Is there a gap in a chain of 4 species with biased exchange?

Each site of an infinite chain has the states |0⟩, |1⟩, |2⟩, |3⟩, and H = Σhᵢ, where hᵢ acts on 2 consecutive sites as P₁ + P₂ + P₃ + P₄ + P₅, with orthogonal projectors on
P₁: |01⟩ − 2|10⟩
P₂: |02⟩ − 3|20⟩
P₃: 2|03⟩ − 3|30⟩
P₄: |13⟩ − 3|31⟩
P₅: |23⟩ − 2|32⟩
Bound Δ, the infimum of the positive spectrum over all finite defects and domain walls between zero-energy states.

All bounds are rounded outwards (lower ones down, upper ones up). The factor after “at least” comes from the printed bounds, and is rounded down.

The moves conserve the counts N(1), N(2) and N(3). Up to period 3, the repeating patterns on which no term acts are 0, 1, 2, 3, 12, 112 and 122.

Upper bounds. H maps a finite defect in such patterns only to other shapes and positions of it, and any positive level among these is at least Δ (z is the Bloch phase per step, tried at ±1). A search of hundreds of defects for low levels gave these examples:
- …000 2 000… only hops, in steps of 1. On it 10H = 10 − 3z − 3z⁻¹. At z = 1 this is 2/5.
- …000 1 000… only hops, in steps of 1. On it 5H = 5 − 2z − 2z⁻¹. At z = 1 this is 1/5.
- …000 3 000… only hops, in steps of 1. On it 13H = 13 − 6z − 6z⁻¹. At z = 1 this is 1/13.

On 3 sites, h₁+h₂ splits the strings on which it acts into connected classes:
001 010 100 (and 3 more with this spectrum): [[1,−2,0], [−2,5,−2], [0,−2,4]]/5, eigenvalues 0, 3/5, 7/5
002 020 200 (and 3 more with this spectrum): [[1,−3,0], [−3,10,−3], [0,−3,9]]/10, eigenvalues 0, 7/10, 13/10
003 030 300 (and 1 more with this spectrum): [[4,−6,0], [−6,13,−6], [0,−6,9]]/13, eigenvalues 0, 7/13, 19/13
012 102 120 (and 1 more with this spectrum): [[2,−4,0], [−4,9,−3], [0,−3,9]]/10, characteristic polynomial x(25x² − 50x + 23), eigenvalues 0, (5 − √2)/5, (5 + √2)/5
013 031 103 130 301 310 (and 1 more with this spectrum): [[39,−39,−52,0,0,0], [−39,157,0,0,−60,0], [−52,0,144,−60,0,0], [0,0,−60,103,0,−39], [0,−60,0,0,116,−52], [0,0,0,−39,−52,221]]/130, characteristic polynomial x(x − 2)(650x² − 1300x + 497)², eigenvalues 0, 0.515 (×2), 1.49 (×2), 2
021 201 210 (and 1 more with this spectrum): [[1,−3,0], [−3,11,−4], [0,−4,8]]/10, characteristic polynomial x(50x² − 100x + 41), eigenvalues 0, (10 − 3√2)/10, (10 + 3√2)/10

Lower bounds. Let εₘ be the least nonzero level of m consecutive terms with open ends. Terms more than 1 apart commute, so their products are ≥ 0, and ‖h‖ ≤ 1. Squaring the block and adding its translates, as Knabe did, then gives Δ ≥ (mεₘ − 1)/(m − 1). Gosset and Mozgunov's weights j(m + 1 − j) on the terms give (35/32)(ε₅ − 1/7) at m = 5. A semidefinite program also finds a γ for which H² − γH splits into positive m-term pieces and positive distant products, so Δ ≥ γ.
m | largest matrix | εₘ ≥ | in the class of | Knabe | Gosset–Mozgunov | unknowns in the program | γ | seconds
2 | 6 | 0.5148 | 013 | 0.0296 | 0.0296 | 5 | 0.0769230 | 0.06
3 | 12 | 0.3271 | 0013 | none | 0.0376 | – | not run | 0.04
4 | 30 | 0.2382 | 00013 | none | 0.0454 | – | not run | 0.1
5 | 90 | 0.1896 | 000013 | none | 0.0511 | – | not run | 0.3

A short certificate, checked exactly, is M = {h₁,h₂} + ΣᵢΣ_P aᵢ(P) Pᵢ ≥ 0, where h = ΣP:
projector | a₁, a₂ | 1 − Σa
P₁ | 3/5, 21/65 | 1/13
P₂ | 2/3, 10/39 | 1/13
P₃ | 6/13, 6/13 | 1/13
P₄, P₅ | 1/3, 23/39 | 1/13
The anticommutators have total weight 1 at distance 1, as in H², and farther terms commute and have products ≥ 0. So the translates of M add up to at most H² − (1/13)H, and Δ ≥ 1/13. On the tightest classes of connected states on which a term acts, M is
001 010 100 (and 1 more with this spectrum): [[21,−68,52], [−68,227,−182], [52,−182,156]]/325, characteristic polynomial x(8125x² − 10100x + 231), eigenvalues 0, 0.0233, 1.22
002 020 200 (and 1 more with this spectrum): [[100,−417,351], [−417,1862,−1833], [351,−1833,2340]]/3900, eigenvalues 0, 0.0714, 1.03
003 030 300 (and 1 more with this spectrum): [[24,−60,36], [−60,150,−90], [36,−90,54]]/169, eigenvalues 0 (×2), 228/169
012 102 120: [[117,−273,117], [−273,649,−309], [117,−309,225]]/975, characteristic polynomial x(24375x² − 24775x + 1656), eigenvalues 0, 0.0719, 0.944
013 031 103 130 301 310: eigenvalues 0, 0.00500, 0.0141, 1.46, 1.49, …
021 201 210: [[130,−507,234], [−507,1998,−954], [234,−954,504]]/1950, eigenvalues 0, 0.0219, 1.33
023 032 203 230 302 320: eigenvalues 0, 0.0116, 0.0143, 1.48, 1.49, …
113 131 311 (and 1 more with this spectrum): [[230,−807,351], [−807,2902,−1443], [351,−1443,1170]]/3900, eigenvalues 0, 0.0963, 1.01
213 231 321: [[115,−462,234], [−462,1867,−962], [234,−962,520]]/1950, eigenvalues 0, 0.0107, 1.27
223 232 322 (and 1 more with this spectrum): [[115,−308,156], [−308,837,−442], [156,−442,260]]/975, characteristic polynomial x(24375x² − 30300x + 749), eigenvalues 0, 0.0252, 1.22

The certificate meets the last defect's level, so Δ = 1/13 exactly. The level ε₅ exceeds Δ by a factor of at least 2.4.